Magnetization steps of spins 1/2 on a gyroelongated pentagonal pyramid

All 11 sites have spin s = 1/2. H = Σ J Sᵢ·Sⱼ over 25 bonds:
J = 1 on the path 1–2–…–10, 1–5, 1–6, 1–7, 1–11, 2–7, 2–8, 2–11, 3–8, 3–9, 3–11, 4–9, 4–10, 4–11, 5–10, 5–11, 6–10
Bound the lowest energy E(S) of each total spin. With M the total Sᶻ, which M are provably the ground state's in H − hM?

Bounds on E(S) are rounded outwards (lower ones down, upper ones up), and the largest ε is rounded up. Gaps, steps and percentages come from the printed numbers.

The polarized state has E(11/2) = 25×0.25 = 6.25. A magnon Σ uᵢS⁻ᵢ lowers this by ε if εuᵢ = Σⱼ J sⱼ(uᵢ − uⱼ). Here Σⱼ J sⱼ is 2.5 on {1…5,11} and 2 on {6…10}, which leads to ε(ε² − 5ε + 11/2)(ε⁴ − 10ε³ + 36ε² − (435/8)ε + 449/16)² = 0. The largest ε is the top root of ε⁴ − 10ε³ + 36ε² − (435/8)ε + 449/16, just under 3.4565 (2-fold). Magnons are bosons whose hard cores and SᶻSᶻ repulsion (J > 0) only raise the energy, so E(11/2 − k) ≥ 6.25 − 3.4565k, and ε is the saturation field.

For S = 7/2, split H − 3.75M into solvable pieces, whose minima add up to a lower bound. S(A) sums the spins on the sites A, and a ⊗ b → c gives the sizes of two spins and of their sum. M′ is a piece's own M:
  0.25 S₆·S(7,10) − 0.5M′ is least at 1/2 ⊗ 1 → 3/2: 0.25×0.5 − 0.5×(3/2) = −0.625; likewise S₇·S(6,8), S₈·S(7,9), S₉·S(8,10) and S₁₀·S(6,9)
  0.25 S(1,2,7)² − 0.75M′ is least at spin 1/2: 0.25×0.75 − 0.75×(1/2) = −0.1875; likewise S(1,5,6)², S(2,3,8)², S(3,4,9)² and S(4,5,10)²
  0.25 S(1,2,11)² − 0.75M′ is least at spin 1/2: 0.25×0.75 − 0.75×(1/2) = −0.1875; likewise S(1,5,11)², S(2,3,11)², S(3,4,11)² and S(4,5,11)²
  0.25 S(1,6,7)² − 0.75M′ is least at spin 1/2: 0.25×0.75 − 0.75×(1/2) = −0.1875; likewise S(2,7,8)², S(3,8,9)², S(4,9,10)² and S(5,6,10)²
Bonds in several pieces get their full J: 2×0.5 = 1 on 1–2, 1–6, 1–11; 0.5 + 2×0.25 = 1 on 6–7 (and bonds equivalent by symmetry). The pieces' fields total 5×0.75 = 3.75 on 1…5, 11; 3×0.75 + 3×0.5 = 3.75 on 6…10. Subtract the squares' s(s+1) terms, 8.4375. The sum is −5×0.625 − 5×0.1875 − 5×0.1875 − 5×0.1875 − 8.4375 = −14.375, so at M = S, E(S) ≥ −14.375 + 3.75S.

A moment bound minimizes ⟨H⟩ requiring only ⟨O†O⟩ ≥ 0 for spin polynomials O of a given degree (at degree 3, scalars and vectors on connected sites), and that S² acts as S(S+1) in the moments used. From degree 2 it also uses two facts about a sector's lowest state: ⟨[H, Sᵢ·Sⱼ×Sₖ]⟩ = 0, and ⟨[O, [H, O]]⟩ ≥ 0 for O = Σ c Sᵢ·Sⱼ. At S = 7/2 the sizes are 9 (<0.1 s), 123 (<0.1 s) and 755 (0.7 s) moments. Certified bounds on E(S), with the pieces retuned for each S:
S | multiplets | magnons ≥ | pieces ≥ | degree 1 ≥ | degree 2 ≥ | degree 3 ≥ | trial ≤
9/2 | 10 | 2.793 | 2.500 | −1.700 | 2.653 | 2.793 | 2.794
7/2 | 44 | −0.663 | −1.250 | −4.427 | −0.447 | −0.308 | −0.271
5/2 | 110 | −4.120 | −4.643 | −6.520 | −2.818 | −2.698 | −2.545
3/2 | 165 | −7.576 | −6.875 | −7.980 | −4.505 | −4.373 | −4.147
1/2 | 132 | −11.033 | −6.875 | −8.805 | −5.471 | −5.303 | −5.201

Relative to the spectrum's width, about 6.25 + 5.201 = 11.451, the worst gaps to the trial energies are 51% for magnons (at S = 1/2), 24% for pieces (at S = 3/2), 39% for degree 1 (at S = 9/2), 3.1% for degree 2 (at S = 3/2) and 2.0% for degree 3 (at S = 3/2).

M = S is lowest wherever its trial energy − hS is below the lower bound − hS′ of every other spin S′. That proves these steps below saturation:
  M = 1/2 between h = 0 and −4.373 + 5.201 = 0.828
  M = 3/2 between h = −4.147 + 5.303 = 1.156 and −2.698 + 4.147 = 1.449
  M = 5/2 between h = −2.545 + 4.373 = 1.828 and −0.308 + 2.545 = 2.237
  M = 7/2 between h = −0.271 + 2.698 = 2.427 and 2.793 + 0.271 = 3.064
  M = 9/2 between h = 2.794 + 0.308 = 3.102 and 6.25 − 2.794 = 3.456
The widest of these, at 1/11 of the full M, spans 24% of the saturation field.